A bulk donor with uniaxial chiral spin–orbit coupling, in a Zeeman field

In effective atomic units, H = ½p² + 0.6(σ_xp_x + σ_yp_y) + σ_zp_z − ½σ_z − 1/r, with Pauli matrices σ. Enclose E, the lowest level with J_z = L_z + σ_z/2 = 1/2, in the 3D continuum.

Bounds are rounded outwards (lower ones down, upper ones up). Gaps and percentages come from the printed numbers.

Without the attraction, H₀ has the lowest band ½p² − √((0.6p_x)² + (0.6p_y)² + (p_z − 0.5)²). At its minimum the spin lies along the field, and the energy is E₀ = −1²/2 − 0.5 = −1.

Absorbing the coupling into a matrix gauge field costs at most (0.36 + 0.36 + 1)/2, so the diamagnetic inequality gives E ≥ −0.5 − 0.86 − 0.5 = −1.86. Giving 0.245p² to the attraction puts its lowest level in this sector, n = 1, at −0.5/0.49. Then the band of H₀ − 0.245p² starts at −1²/1.02 − 0.5 = −151/102. Together, E ≥ −2.5009. From above, the trial function e^(−λr) with nℓ, m, spin = 1s, 0, ↑ has ⟨H⟩ = 0.5λ² − λ − 0.5, and λ = 1 gives E ≤ −1.

To prove E ≥ ε, show that H − ε has no negative eigenvalue. For a share t of the kinetic energy, write H − ε = [t(p² + λ²)/2 − 1/r] + W. The bracket is diagonal in the Sturmians, which are Coulomb functions with the common exponent λ and ⟨1/r⟩ = 1, here times i^ℓ. Its entries are tλn − 1, with n = radial nodes + ℓ + 1, so only the first few are negative. If W ≥ 0, then W ≥ WP(PWP)⁻¹PW for any projector P (Aronszajn), and with P on a few Sturmians that leaves a finite matrix. For one function φ, with w = ⟨s, Wφ⟩ on each Sturmian s, the determinant changes sign, so that one negative eigenvalue is lifted, if ⟨φ, Wφ⟩ + Σw²/(tλn − 1) < 0. Sturmians left out of a table have w = 0.

Take t = 0.38, λ = 1.8 and ε = −1.98. Then the band of H₀ − 0.19p² starts at −1²/1.24 − 0.5 = −81/62. That is at least ε + tλ²/2 = −1.3644, so W ≥ 0. For the single Sturmian φ with nℓ, m, spin = 1s, 0, ↑,
  Wφ = [1.116/r + 0.36 + 0.6(σ_xp_x + σ_yp_y) + σ_zp_z − ½σ_z]φ.
The table has each operator's element between s and φ at λ = 1. By scaling, w is their sum with the weights 0.36/1.8 = 0.2, 0.6, 1 and −0.5/1.8 ≈ −0.27778, plus 1.116 for s = φ.
s (nℓ, m, spin) | overlap | σ_xp_x + σ_yp_y | σ_zp_z | σ_z | w | tλn − 1 | w²/(tλn − 1)
1s, 0, ↑ | 1 | 0 | 0 | 1 | 1.038 | −0.316 | −3.410
2s, 0, ↑ | −√2/2 | 0 | 0 | −√2/2 | 0.05500 | 0.368 | 0.0082
2p, 1, ↓ | 0 | −1 | 0 | 0 | −0.6000 | 0.368 | 0.9783
2p, 0, ↑ | 0 | 0 | √2/2 | 0 | 0.7071 | 0.368 | 1.359
The last column and ⟨φ, Wφ⟩ = 1.038 add up to −0.027 < 0. That lifts the bracket's only negative entry, so E ≥ −1.98.

A mixture φ = Σ c·s does better, at t = 0.41, λ = 1.3 and ε = −1.73. Then the band of H₀ − 0.205p² starts at −1²/1.18 − 0.5 = −159/118. That covers ε + tλ²/2 = −1.38355. With ⟨X⟩ for ⟨s, Xφ⟩ at λ = 1.3,
  w = ⟨s, Wφ⟩ = 0.767·n·c + 0.885⟨1⟩ + 0.6⟨σ_xp_x + σ_yp_y⟩ + ⟨σ_zp_z⟩ − 0.5⟨σ_z⟩.
s (nℓ, m, spin) | c | ⟨1⟩ | ⟨σ_xp_x + σ_yp_y⟩ | ⟨σ_zp_z⟩ | ⟨σ_z⟩ | w | tλn − 1 | w²/(tλn − 1)
1s, 0, ↑ | 20 | 14.30 | −3.000 | −4.243 | 14.30 | 14.80 | −0.467 | −469.0
2s, 0, ↑ | 2 | −7.80164 | 0 | 0 | −7.80164 | 0.06437 | 0.066 | 0.063
2p, 1, ↓ | 3 | 4.615 | −20.00 | 0 | −4.615 | −1.006 | 0.066 | 15.33
2p, 0, ↑ | −6 | −9.2308 | 0 | 14.142 | −9.2308 | 1.384 | 0.066 | 29.02
3s, 0, ↑ | 0 | −1.884 | 1.732 | 2.449 | −1.884 | 2.763 | 0.599 | 12.74
3p, 1, ↓ | 0 | −2.308 | −2.828 | 0 | 2.308 | −4.893 | 0.599 | 39.97
3p, 0, ↑ | 0 | 4.615 | 0 | 2.000 | 4.615 | 3.777 | 0.599 | 23.82
3d, 1, ↓ | 0 | 0 | 8.485 | −3.000 | 0 | 2.091 | 0.599 | 7.299
3d, 0, ↑ | 0 | 0 | 2.449 | −6.928 | 0 | −5.459 | 0.599 | 49.75
Here Σ cw = 284.8 and the last column sums to −291.0. Their total is negative, so E ≥ −1.73.

Now P takes all Sturmians with n ≤ N. The upper bound is Rayleigh–Ritz's in the same shells, with its own λ, and both are checked in interval arithmetic.
N | functions | λ | t | lower | upper | gap/binding | seconds, given λ
1 | 1 | 1.7 | 0.41 | −1.95 | −1.00 | 1.7 | 0.009
2 | 4 | 1.6 | 0.33 | −1.671 | −1.47 | 0.35 | 0.009
3 | 9 | 1.6 | 0.3 | −1.599 | −1.550 | 0.085 | 0.009
5 | 25 | 1.6 | 0.29 | −1.57619 | −1.5742 | 0.0035 | 0.01
7 | 49 | 1.6 | 0.289 | −1.575410 | −1.575344 | 1.1e-4 | 0.02
10 | 100 | 1.6 | 0.289 | −1.57538480 | −1.57538445 | 6.1e-7 | 0.03
The binding energy obeys 0.57538445 ≤ E₀ − E ≤ 0.57538480, and relative gaps use its lower end. The earlier lower bounds fall short of the best upper one by 49% (diamagnetic inequality), 161% (shared kinetic energy), 70% (one-function projection) and 27% (mixture).

Perturbation theory from −1/2 adds −0.5 at first order, and −0.86 (ℓ = 1) at second order. Its total, −1.860, is below the best lower bound by 49% of the binding energy.

Keeping only the lowest angular momenta, at N = 7 and the same λ, with t searched afresh:
max ℓ | its weight in ψ at N = 10 (uncertified) | lower | upper
0 | 0.5651 | −1.93 | −0.99
1 | 0.3398 | −1.660 | −1.492
2 | 0.0767 | −1.592 | −1.558
3 | 0.0153 | −1.5780 | −1.5724
4 | 0.0026 | −1.57577 | −1.57487

The best Ritz function's moments (uncertified), with the first trial's in brackets, are ⟨1/r⟩ ≈ 1.12 (1.00), ⟨r⟩ ≈ 1.32 (1.50), ⟨σ_xp_x + σ_yp_y⟩ ≈ −0.280 (0), ⟨σ_zp_z⟩ ≈ −0.921 (0) and ⟨σ_z⟩ ≈ 0.946 (1.00).

Varying the Zeeman field:
Zeeman field | E₀ | binding at least | at most
0 | −0.5 | 0.62303 | 0.62304
0.25 | −0.75 | 0.59247 | 0.59248
0.5 | −1 | 0.57538 | 0.57539
1 | −1.5 | 0.55584 | 0.55585
2 | −2.5 | 0.53732 | 0.53733

The sector's lowest level of H + gσ_z is concave in g, and its slope is the mean ⟨σ_z⟩. So the chords between lower bounds at ±g and E ≤ −1.57538445 enclose that mean.
g | lower at g | lower at −g | mean ≥ | ≤
0.1 | −1.48129299 | −1.67035458 | 0.9409 | 0.9498
0.01 | −1.56593225 | −1.58484609 | 0.94522 | 0.94617
0.002 | −1.57349362 | −1.57727639 | 0.94541 | 0.94597